Choosing moments to bound the energy of a seven-site cluster with 11 bonds in the Hubbard model

The seven sites have one orbital each, and the 11 bonds are 1–2–3–4–5–6, 1–4, 1–7, 2–5, 2–6, 3–6 and 4–6. The Hamiltonian is H = −t Σ hᵢⱼ + U Σ nᵢ↑nᵢ↓, where hᵢⱼ = Σσ (c†ᵢσ cⱼσ + h.c.) hops along a bond. Here t = 1 and U = 12, so energies are in units of t.

E₀ is the lowest energy of this finite lattice model with eight electrons. Which of 10 families of constraints raise a lower bound on it most cheaply?

Bounds are rounded outwards (lower ones down, upper ones up), and in the table of candidates, shares between 1.5% and 2% are rounded down. Unless stated otherwise, gaps and percentages come from the printed numbers.

The one-electron levels are −3.481, −1.059, 0 (twice), 0.621, 1.370 and 2.549, so eight free electrons close a shell below a gap of 0.621, at a total of −9.08. With the interaction, the best determinant found, with Sᶻ = 2, gives E₀ ≤ 8.293, and a Lanczos vector of spin 2 over 1225 determinants gives E₀ ≤ 8.038. Their difference, 0.255, serves as the correlation energy.

A ground state makes the matrix ⟨A†B⟩ positive semidefinite for A, B in any list of operators, and has ⟨A†(Σnᵢ − 8)⟩ = 0, so the least ⟨H⟩ under these conditions is a lower bound. The first list has 1, cᵢσ, nᵢ, nᵢ↑nᵢ↓, cᵢ↑cᵢ↓, the spins Sᵢ and their adjoints. Averaging over spin rotations and the four permutations of the sites that preserve H leaves 92 unknown moments, and the bound is 3.328. No state has the optimal moments found. They make site 1 empty, single and double with probabilities p₀ = 0.000, p₁ = 1.000 and p₂ = 0.000, for which Cauchy–Schwarz limits √(⟨h₁₂⟩² + ⟨h₁₄⟩² + ⟨h₁₇⟩²) to √(8p₁)(√p₀ + √p₂) = 0.00, yet they have √(0.642² + 0.642² + 1.673²) = 1.90.

At site 1 the equations of motion are
  [c₁↑, H] = −c₂↑ − c₄↑ − c₇↑ + 12n₁↓c₁↑,
  [n₁↓c₁↑, H] = 12n₁↓c₁↑ − (n₁↓c₂↑ − S⁻₁c₂↓ + c†₂↓c₁↑c₁↓) − (n₁↓c₄↑ − S⁻₁c₄↓ + c†₄↓c₁↑c₁↓) − (n₁↓c₇↑ − S⁻₁c₇↓ + c†₇↓c₁↑c₁↓).
They suggest some of these 10 candidates, each taken together with adjoints, spin-rotated images and i ↔ j:
- Hubbard operators: nᵢ↓cᵢ↑ on the 7 sites
- singlet pairs: cᵢ↑cⱼ↓ − cᵢ↓cⱼ↑ on the 11 bonds
- triplet pairs: cᵢ↑cⱼ↑ on the 11 bonds
- spin-dressed electrons: Sᶻᵢcⱼ↑ + S⁻ᵢcⱼ↓ on the 11 bonds
- charge-dressed electrons: nᵢcⱼ↑ on the 11 bonds
- electron triples: cᵢ↑cᵢ↓cⱼ↑ on the 11 bonds
- assisted hops: Σσ (nᵢ,−σ − ½)c†ᵢσ cⱼσ on the 11 bonds
- distant spin dressings: Sᶻᵢcₖ↑ + S⁻ᵢcₖ↓ on the 7 pairs i, k two bonds apart
- two-site density matrices: ρ ⪰ 0 on the 11 bonds
- three-site density matrices: ρ ⪰ 0 on the 19 connected triples

Each round tries every candidate left. The table gives the share of the remaining gap that it closes, and in brackets the moments that it adds. Of those that close at least 2% and a third of the round's largest share, the best per added moment is kept. A row ends when its family is kept. We stop after six rounds. Figures for sets whose bounds aren't printed use unrounded values.

candidate | round 1 | round 2 | round 3 | round 4 | round 5 | round 6
Hubbard operators | 62% (34) | 62% (19)
singlet pairs | 23% (50) | 15% (40) | 0% (40) | 0% (40) | 0% (40) | 0.2% (15)
triplet pairs | 0% (20) | 8% (20) | <0.1% (20) | 0% (20) | 0% (20) | 0% (9)
spin-dressed electrons | 0% (123) | 18% (108) | 43% (142) | 36% (196)
charge-dressed electrons | 16% (121) | 4% (106) | 6% (140) | 3% (214) | 13% (234) | 7% (164)
electron triples | 0% (109) | <0.1% (99) | 0% (99) | 0% (99) | 0.4% (88) | 0.1% (35)
assisted hops | 44% (259) | 19% (244) | 1.7% (239) | 1% (239) | 0.3% (233) | 6% (94)
distant spin dressings | 0% (75) | 10% (75) | 41% (86)
two-site density matrices | 36% (15)
three-site density matrices | 68% (510) | 49% (495) | 37% (482) | 18% (460) | 22% (377)

round | added | moments | largest block | seconds for the kept set | E₀ ≥ | gap/correlation energy
1 | two-site density matrices | 107 | 10 | 0.04 | 5.008 | 1188%
2 | Hubbard operators | 126 | 10 | 0.05 | 6.872 | 457%
3 | distant spin dressings | 212 | 18 | 0.06 | 7.346 | 271%
4 | spin-dressed electrons | 408 | 28 | 0.1 | 7.596 | 173%
5 | three-site density matrices | 785 | 28 | 0.5 | 7.695 | 135%
6 | assisted hops | 879 | 30 | 0.8 | 7.714 | 127%

The spin-dressed electrons work together with the two-site density matrices: they raise the bound by under 0.001 in round 1, but by 0.545 in round 2. Once the Hubbard operators are in, the gain from assisted hops falls from 0.576 to 0.020. Leaving one family out of the final set multiplies its gap by 1.00 (two-site density matrices), 2.1 (Hubbard operators), 1.28 (distant spin dressings), 1.68 (spin-dressed electrons), 1.36 (three-site density matrices) and 1.06 (assisted hops).

Here are some uncertified moments of the optima found, beside the symmetry-averaged trial state's. Some spin correlations are left out.

moment | round 1 | round 2 | round 6 | trial state
⟨n₁⟩ | 1.157 | 1.143 | 1.098 | 1.084
⟨n₂⟩ | 1.151 | 1.172 | 1.176 | 1.165
⟨n₃⟩ | 1.152 | 1.153 | 1.159 | 1.161
⟨n₆⟩ | 1.130 | 1.170 | 1.202 | 1.244
⟨n₇⟩ | 1.106 | 1.038 | 1.030 | 1.020
⟨n₁↑n₁↓⟩ | 0.177 | 0.166 | 0.116 | 0.102
⟨n₂↑n₂↓⟩ | 0.159 | 0.191 | 0.187 | 0.175
⟨n₃↑n₃↓⟩ | 0.161 | 0.166 | 0.165 | 0.161
⟨n₆↑n₆↓⟩ | 0.149 | 0.178 | 0.209 | 0.245
⟨n₇↑n₇↓⟩ | 0.115 | 0.048 | 0.040 | 0.030
⟨h₁₂⟩ | 0.837 | 0.689 | 0.470 | 0.422
⟨h₁₇⟩ | 0.818 | 0.680 | 0.618 | 0.580
⟨h₂₃⟩ | 0.661 | 0.581 | 0.443 | 0.362
⟨h₂₆⟩ | 0.601 | 0.468 | 0.433 | 0.441
⟨h₃₆⟩ | 0.809 | 0.536 | 0.462 | 0.396
⟨S₁·S₂⟩ | – | – | −0.118 | −0.161
⟨S₁·S₇⟩ | – | – | −0.539 | −0.524
⟨S₂·S₃⟩ | – | – | −0.020 | 0.134
⟨S₂·S₆⟩ | – | – | 0.053 | 0.112

The mean occupations per one-electron orbital, each rounded on its own, are:

level | round 1 | round 2 | round 6 | trial state
−3.481 | 1.994 | 1.980 | 1.894 | 1.927
−1.059 | 1.782 | 1.543 | 1.437 | 1.444
0.000 | 1.569 | 1.313 | 1.231 | 1.000
0.621 | 0.878 | 0.932 | 0.901 | 0.967
1.370 | 0.171 | 0.661 | 0.759 | 0.969
2.549 | 0.037 | 0.257 | 0.547 | 0.693

With the multipliers checked in interval arithmetic, the families kept give 7.714 ≤ E₀ ≤ 8.038. For other values of U, here is the bracket with the first list and Hubbard operators, and the share of it that one more family closes.

U | −8 | −2 | 1 | 2 | 4 | 8 | 16
E₀ ≤ | −34.902 | −14.455 | −6.770 | −4.729 | −1.424 | 3.617 | 12.183
E₀ ≥ | −35.836 | −14.810 | −6.946 | −5.319 | −2.695 | 1.944 | 10.456
singlet pairs | 0% | 0% | 2% | 0.2% | 0% | 0% | 0%
triplet pairs | 0% | 0% | 0% | 0% | 0% | 0% | 0%
spin-dressed electrons | 14% | 34% | 76% | 62% | 56% | 59% | 64%
charge-dressed electrons | 47% | 45% | 40% | 18% | 19% | 24% | 34%
electron triples | 0% | 0% | 0% | 0% | 0% | 1% | 12%
assisted hops | 7% | 1% | 16% | 5% | 11% | 23% | 43%
distant spin dressings | 14% | 38% | 61% | 51% | 45% | 40% | 33%
two-site density matrices | 6% | 8% | 24% | 9% | 14% | 24% | 44%
three-site density matrices | 58% | 62% | 64% | 54% | 50% | 55% | 65%